Onsager's lower bound for Db³⁺

The dubnium ion Db³⁺ has 102 electrons and a fixed nucleus, with H = Σᵢ(−½∇ᵢ² − 105/rᵢ) + W (continuum, nonrelativistic, atomic units), where W sums 1/rᵢⱼ over 5151 pairs. Bound its lowest energy E by replacing W with a one-electron potential.

Bounds are rounded outwards (lower ones down, upper ones up). Gaps and percentages come from the printed numbers.

The Hartree–Fock determinant [Rn] 5f¹⁴ 6d² ³F gives E ≤ −35124. Its repulsion, 13009, is a spherical Hartree energy of 13545 less X = 536 for exchange and self-interaction. Dropping W leaves hydrogenic shells with 2, 8, 18, 32 and 42 electrons, so E ≥ −105²(2/2 + 8/8 + 18/18 + 32/32 + 42/50) = −53361.

Smear each electron into a unit cloud ∝ exp(−|x − xᵢ|²/s²). By Newton's theorem two clouds repel by at most 1/rᵢⱼ, and the 102 clouds minus any screening charge σ have positive Coulomb energy, a square that we drop. If σ is a sum of Gaussians with charges q and radii a,

W ≥ Σᵢu(rᵢ) − D,  u(r) = Σq erf(r/√(a² + s²))/r − 1/(√(2π)s),  D = ΣΣqq′/√(π(a² + a′²)).

The electrons are now independent, so E is at least the sum of the 102 lowest levels of −½∇² − 105/r + u, less D. One Gaussian, with q = 76.4, a = 0.2 and s = 0.052, makes u = 76.4 erf(r/√0.042704)/r − 1/(0.052√(2π)) and D = 76.4²/(0.2√(2π)) ≤ 11643.06. Sturm counts bound the levels from below, per electron: 1s² −5103.90, 2s² −980.62, 2p⁶ −977.26, 3s² −257.49, 3p⁶ −251.28, 3d¹⁰ −238.15, 4s² −77.89, 4p⁶ −72.43, 4d¹⁰ −60.66, 5s² −41.47, 4f¹⁴ −40.64, 5p⁶ −39.24, 5d¹⁰ −34.84, 5f¹⁴ −28.33, 6s² −27.90, 6p⁶ −26.81, 6d² −24.67, so E ≥ −25532.08 − 11643.06 ≥ −37176.

Mean radii run from 0.014 to 2.0, so let each electron take, at each r, the allowed s that makes u largest. Each row refits the parameters (the first four rows start from the later ones), and its gap is measured from −35124.

Gaussians in σ | total charge | allowed widths | E ≥ | gap | gap/X | seconds
1 | 76.4 | 0.052 | −37176 | 2052 | 3.83 | 0.8
6 | 101.54 | 0.041 | −36316 | 1192 | 2.22 | 1
5 | 101.8 | 0.024, 0.088 | −35880 | 756 | 1.41 | 1
6 | 102.1 | 0.019, 0.05, 0.16 | −35763 | 639 | 1.19 | 1
1 | 75.4 | all | −36809 | 1685 | 3.14 | 0.5
2 | 92 | all | −35828 | 704 | 1.31 | 0.6
3 | 98.8 | all | −35671 | 547 | 1.02 | 2
4 | 100.1 | all | −35650 | 526 | 0.981 | 2
5 | 101.8 | all | −35647 | 523 | 0.976 | 3
6 | 101.9 | all | −35646 | 522 | 0.974 | 3

Of the first row's gap, more Gaussians alone remove 42%, free widths alone 18%, and both 75%.

With the single width 0.041, (q, a) = (0.74, 0.036), (4.5, 0.05), (12.8, 0.084), (33.6, 0.2), (33.7, 0.55), (16.2, 1.2) gives D ≤ 12819.10 and, per electron, the lower bounds 1s² −5008.07, 2s² −915.70, 2p⁶ −904.14, 3s² −243.87, 3p⁶ −233.60, 3d¹⁰ −210.38, 4s² −72.09, 4p⁶ −66.53, 4d¹⁰ −54.92, 4f¹⁴ −37.40, 5s² −23.85, 5p⁶ −21.45, 5d¹⁰ −16.84, 6s² −12.14, 6p⁶ −11.47, 5f¹⁴ −11.14, 6d² −10.54, so E ≥ −23496.62 − 12819.10 ≥ −36316.

The last row's (q, a) = (1.5, 0.013), (5.1, 0.036), (12.5, 0.085), (31.5, 0.2), (35.8, 0.53), (15.5, 1.2) gives D ≤ 13465.05 (the unrounded sum of self-energies near 69.0, 288, 733, 1979, 965, 79.9 and cross terms near 226, 246, 266, 114, 21.9, 779, 892, 388, 74.3, 2045, 941, 182, 2246, 453, 477). At a few radii, with one term for each Gaussian and the smeared electron's self-energy last, adding the terms as rounded:

r | best s | u(r) | screened charge 105 − ru
0.01 | 0.010 | 92 + 150 + 164 + 177 + 76 + 15 − 40 = 634 | 98.7
0.03 | 0.016 | 48 + 122 + 157 + 176 + 76 + 15 − 25 = 569 | 87.9
0.1 | 0.034 | 15.0 + 50.8 + 109.7 + 162.0 + 75.2 + 14.5 − 11.7 = 415.5 | 63.5
0.3 | 0.082 | 5.0 + 17.0 + 41.7 + 99.8 + 68.2 + 14.2 − 4.9 = 241.0 | 32.7
1 | 0.29 | 1.50 + 5.10 + 12.50 + 31.50 + 35.11 + 11.59 − 1.38 = 95.92 | 9.1
3 | 1.1 | 0.50 + 1.70 + 4.17 + 10.50 + 11.93 + 5.12 − 0.36 = 33.56 | 4.3

Its lowest levels, beside those of the bare nucleus:

subshell | electrons | −105²/2n² | level ≥ | running sum
1s | 2 | −5513 | −4893.18 | −9786.36
2s | 2 | −1378 | −878.97 | −11544.30
2p | 6 | −1378 | −856.38 | −16682.58
3s | 2 | −613 | −234.25 | −17151.08
3p | 6 | −613 | −222.43 | −18485.66
3d | 10 | −613 | −199.80 | −20483.66
4s | 2 | −345 | −65.13 | −20613.92
4p | 6 | −345 | −59.30 | −20969.72
4d | 10 | −345 | −48.16 | −21451.32
4f | 14 | −345 | −32.41 | −21905.06
5s | 2 | −221 | −16.05 | −21937.16
5p | 6 | −221 | −13.54 | −22018.40
5d | 10 | −221 | −8.98 | −22108.20
6s | 2 | −153 | −3.49 | −22115.18
5f | 14 | −221 | −3.27 | −22160.96
6p | 6 | −153 | −2.70 | −22177.16
6d | 2 | −153 | −1.49 | −22180.14

So E ≥ −22180.14 − 13465.05 ≥ −35646, and the gap of 522 is 1.5% of the upper bound's size and 4.0% of the repulsion. Deleting each Gaussian in turn, without refitting, costs 70, 390, 1190, 3264, 1368 and 92.

Evaluating each step in the determinant splits the gap (uncertified):

source | first row | last row
smearing | 772 | 226
square: clouds about their spherical mean | 454 | 291
square: that mean minus σ | 699 | 2
the rest: orbital relaxation, mesh and rounding | 127 | 3

The hole energy, u minus the potential of σ, stands in for exchange. Per electron:

orbital | ⟨r⟩ | s there | exchange | hole energy | ratio
1s | 0.014 | 0.011 | −37.1 | −56.9 | 1.5
2s | 0.060 | 0.024 | −15.7 | −27.2 | 1.7
2p | 0.050 | 0.021 | −15.7 | −30.2 | 1.9
3s | 0.15 | 0.046 | −8.29 | −15.0 | 1.8
3p | 0.14 | 0.044 | −8.16 | −15.8 | 1.9
3d | 0.12 | 0.039 | −8.04 | −16.6 | 2.1
4s | 0.31 | 0.085 | −4.54 | −8.28 | 1.8
4p | 0.30 | 0.082 | −4.39 | −8.44 | 1.9
4d | 0.30 | 0.082 | −4.14 | −8.56 | 2.1
4f | 0.28 | 0.077 | −3.78 | −8.64 | 2.3
5s | 0.61 | 0.17 | −2.31 | −4.31 | 1.9
5p | 0.63 | 0.17 | −2.16 | −4.22 | 2.0
5d | 0.68 | 0.18 | −1.85 | −3.92 | 2.1
5f | 0.84 | 0.23 | −1.30 | −3.17 | 2.4
6s | 1.4 | 0.44 | −0.784 | −1.69 | 2.2
6p | 1.5 | 0.48 | −0.637 | −1.50 | 2.4
6d | 2.0 | 0.69 | −0.445 | −1.06 | 2.4

Summed over the determinant's electrons, hole energies overshoot exchange by 40, 110, 145, 144, 63 and 8.2 in shells n = 1, 2, 3, 4, 5 and 6. The gap is 411 times the 6d orbital's binding energy, 1.27, far too coarse for ionization energies.